Young-diagram inequalities for the SU(3) double sawtooth chain

For each n ∈ ℤ, the sites aₙ, bₙ and cₙ have three states (colours), P swaps two sites, and

H = Σₙ [2 [P(aₙ, bₙ) + P(aₙ, cₙ) + P(bₙ, aₙ₊₁) + P(cₙ, aₙ₊₁)] + P(aₙ, aₙ₊₁)].

Bound the ground-state energy per cell, e, in exact rationals.

Bounds and percentage ranges are rounded outwards (lower ends down, upper ends up), but values after ≈ are rounded to the nearest. The gap and percentages come from the printed bounds.

Averaged over n, let x = ⟨P(aₙ, bₙ) + P(aₙ, cₙ) + P(bₙ, aₙ₊₁) + P(cₙ, aₙ₊₁)⟩/4 and y = ⟨P(aₙ, aₙ₊₁)⟩, so that e = 8x + y. A block here is two groups of sites, with one coupling inside each and one between them. The sum P(A) of all swaps in a group equals Σ(column − row) over the boxes of its Young diagram, which has at most three rows and is written by row lengths. The swaps across are P(A; B) = P(A ∪ B) − P(A) − P(B), and α⊗β → γ gives the diagrams of A, B and A ∪ B. A block's lowest level, averaged over its images under the lattice's symmetries, is a linear inequality on the means, and a linear program combines these.

Single bonds give x ≥ −1 and y ≥ −1, so e ≥ −8 − 1 = −9. Such blocks of three gain nothing in x and y alone.

Blocks of four sites:
- P(a₁, a₂; b₁, c₁) is least for [11]⊗[2] → [211], at −2 + 1 − 1 = −2, tied with [2]⊗[11] → [211] and [2]⊗[2] → [22], so x ≥ −1/2 (the last optimum had −1).
- P(a₁, b₁, a₃; a₂) is least for [21]⊗[1] → [211], at −2 − 0 = −2, so x + 2y ≥ −2 (was −3).
Then e = (15/2)x + (1/2)(x + 2y) ≥ −15/4 − 1 = −19/4 = −4.75. An optimal point is x = −1/2, y = −3/4.

Blocks of five sites:
- P(a₁, b₁, c₁, a₃; a₂) is least for [22]⊗[1] → [221], at −2 − 0 = −2, tied with [31]⊗[1] → [311], so x + y ≥ −1 (was −5/4).
Then e = 7x + (x + y) ≥ −7/2 − 1 = −9/2 = −4.5. An optimal point is x = −1/2, y = −1/2.

Blocks of six sites:
- P(a₁, b₁, c₁, b₂, c₂; a₂) is least for [32]⊗[1] → [321], at 0 − 2 = −2, tied with [41]⊗[1] → [411], so 4x + y ≥ −2 (was −5/2).
Then e = 4x + (4x + y) ≥ −2 − 2 = −4. An optimal point is x = −1/2, y = 0.

All two-group blocks of up to six among seven consecutive sites (ordered a₁, b₁, c₁, a₂, …), with 9 unknowns, stay at −4.

From above, take products of antisymmetrized blocks. A swap is −1 inside one, and between blocks its mean is the chance of equal colours. Periods of 1, 2, 3 and 4 cells were searched.
- Single sites, repeated every two cells: give colour 1 to a₁, colour 2 to b₁, c₁, b₂, c₂ and colour 3 to a₂. Then x = 0 and y = 0, so e ≤ 0.
- Pairs, repeated every four cells: antisymmetrize a₁b₁ in colours {1, 2}, c₁a₂ in colours {1, 3}, a₃b₃ in colours {1, 3} and c₃a₄ in colours {1, 2}; give colour 2 to b₂, c₂ and colour 3 to b₄, c₄. Then x = (−4×1 + 8×0 + 4×1/4)/16 = −3/16 and y = (2×1/4 + 2×1/2)/4 = 3/8, so e ≤ −9/8 = −1.125.
- Up to three sites, repeated every cell: antisymmetrize a₁b₁c₁ in a singlet. Then x = (−2×1 + 2×1/3)/4 = −1/3 and y = 1/3, so e ≤ −7/3 ≈ −2.3333.

Numerically, weighted clusters of 9 sites certify e ≥ −3.702 (2 s for the best cluster tried), and a matrix-product state of bond dimension 32 certifies e ≤ −3.593 (3 s). The gap between the rational bounds −4 and −7/3 is 1.67, about 25% of the best upper bound's depth below the infinite-temperature energy of 3. By the numerical bounds, the rational lower bound's own error is 17 to 25% of that gap.

The matrix-product state has x = −0.487 and y = 0.303 (uncertified). Its excess over −4, which includes its own error, is the sum of each inequality's slack times its multiplier:

inequality | slack | multiplier | product
x ≥ −1/2 | 0.013 | 4 | 0.052
4x + y ≥ −2 | 0.355 | 1 | 0.355

These products, from the rounded means, add up to 0.407.

With coupling J on the y bonds, e = 8x + Jy. Other blocks then matter too:
- P(a₁, b₁, c₁, b₂, a₃; a₂) is least for [32]⊗[1] → [321], at 0 − 2 = −2, tied with [41]⊗[1] → [411], so 3x + 2y ≥ −2.

J | optimal x, y | e ≥
0 to 2 | −1/2, 0 | −4
2 to 16/3 | −2/5, −2/5 | −16/5 − (2/5)J
16/3 to 8 | 0, −1 | −J